Inner projections for two particles in a three-dimensional trap, with dipolar repulsion

Two particles in ℝ³ have H = ½(p₁² + p₂² + r₁² + r₂²) + V in oscillator units, with V = 100/r³ at distance r. E is the second level with relative angular momentum 4 (as for bosons) and an unexcited centre of mass.

Bounds are rounded outwards (lower ones down, upper ones up). Gaps come from the printed numbers.

Write the state as f(r) times the free r⁴ exp(−r²/4). On f, H = 7 + K + V, and means ⟨…⟩ have the weight r¹⁰ exp(−r²/2). Here Krᵏ = k rᵏ − k(k + 9) rᵏ⁻², so Kr = −10/r + r, Kr² = −22 + 2r² and Kr³ = −36r + 3r³. Its levels are 0, 2, 4, 6, 8, … ⟨Krᵏ⟩ = 0 and ⟨r⟩ = μ = (256/63)√(2/π) ≈ 3.242198 give ⟨r⁻¹⟩ = (1/10)μ, ⟨r²⟩ = 11, ⟨r³⟩ = 12μ, ⟨r⁴⟩ = 143, ⟨r⁵⟩ = 168μ, ⟨r⁶⟩ = 2145, ⟨r⁷⟩ = 2688μ, ⟨r⁸⟩ = 36465 and ⟨r⁹⟩ = 48384μ.

Schwarz's inequality gives V ≥ |g⟩⟨g|/⟨g²/V⟩ for any g. Choosing g = (K − ε)f makes this weaker repulsion solvable: it lifts as many of K's levels above ε as the quadratic form G = ⟨fg⟩ + ⟨g²/V⟩ has negative directions. Try f = 1 − (1/11)r², with Kf = 2 − (2/11)r² and 1/V = r³/100:
⟨f²⟩ = ⟨1 − (2/11)r² + (1/121)r⁴⟩ = 1 − 2 + 13/11 = 2/11
⟨r³f²⟩ = ⟨r³ − (2/11)r⁵ + (1/121)r⁷⟩ = 12μ − (336/11)μ + (2688/121)μ = (444/121)μ.
So G ≈ 0.11897(ε − 2)² − 0.18182(ε − 2), negative from 2.000 to 3.528. Hence E − 7 ≥ 3.528.

At ε = 4.481, two of three levels must be lifted:
f = 1 + 0.94697r − 0.67858r² + 0.091507r³
g ≈ −9.4697/r + 10.4478 − 6.59065r + 1.68356r² − 0.135522r³ (used unrounded)
⟨fg⟩ ≈ −0.3042
⟨g²/V⟩ ≈ 0.1981;
f = 1 − 1.4616r + 0.64636r² − 0.084708r³
g ≈ 14.616/r − 18.7009 + 8.13732r − 1.60362r² + 0.125453r³ (used unrounded)
⟨fg⟩ ≈ −0.0539950
⟨g²/V⟩ ≈ 0.0539572.
G ≈ [[−0.1061, −3.30×10⁻⁶], [−3.30×10⁻⁶, −0.0000378]] is negative definite, so E − 7 ≥ 4.481. Bazley's projection on 2, 3, 4, 8 and 16 of K's eigenfunctions gives 4.000, 4.471, 4.525, 4.536485 and 4.53653006.

Building f from the first n of 1, r, r², …, with Rayleigh–Ritz in the same, encloses E − 7. Gaps are relative to V's shift of this level, about 2.54.
n | lower | upper | gap | time
3 | 3.99 | 5.28 | 51% | 10 ms
4 | 4.482 | 4.581 | 3.9% | 10 ms
6 | 4.5365273 | 4.5365312 | 0.00015% | 20 ms
8 | 4.53653003 | 4.53653061 | 2.3×10⁻⁵% | 30 ms
12 | 4.5365302595 | 4.5365302615 | 7.9×10⁻⁸% | 70 ms
So 11.5365302595 ≤ E ≤ 11.5365302615.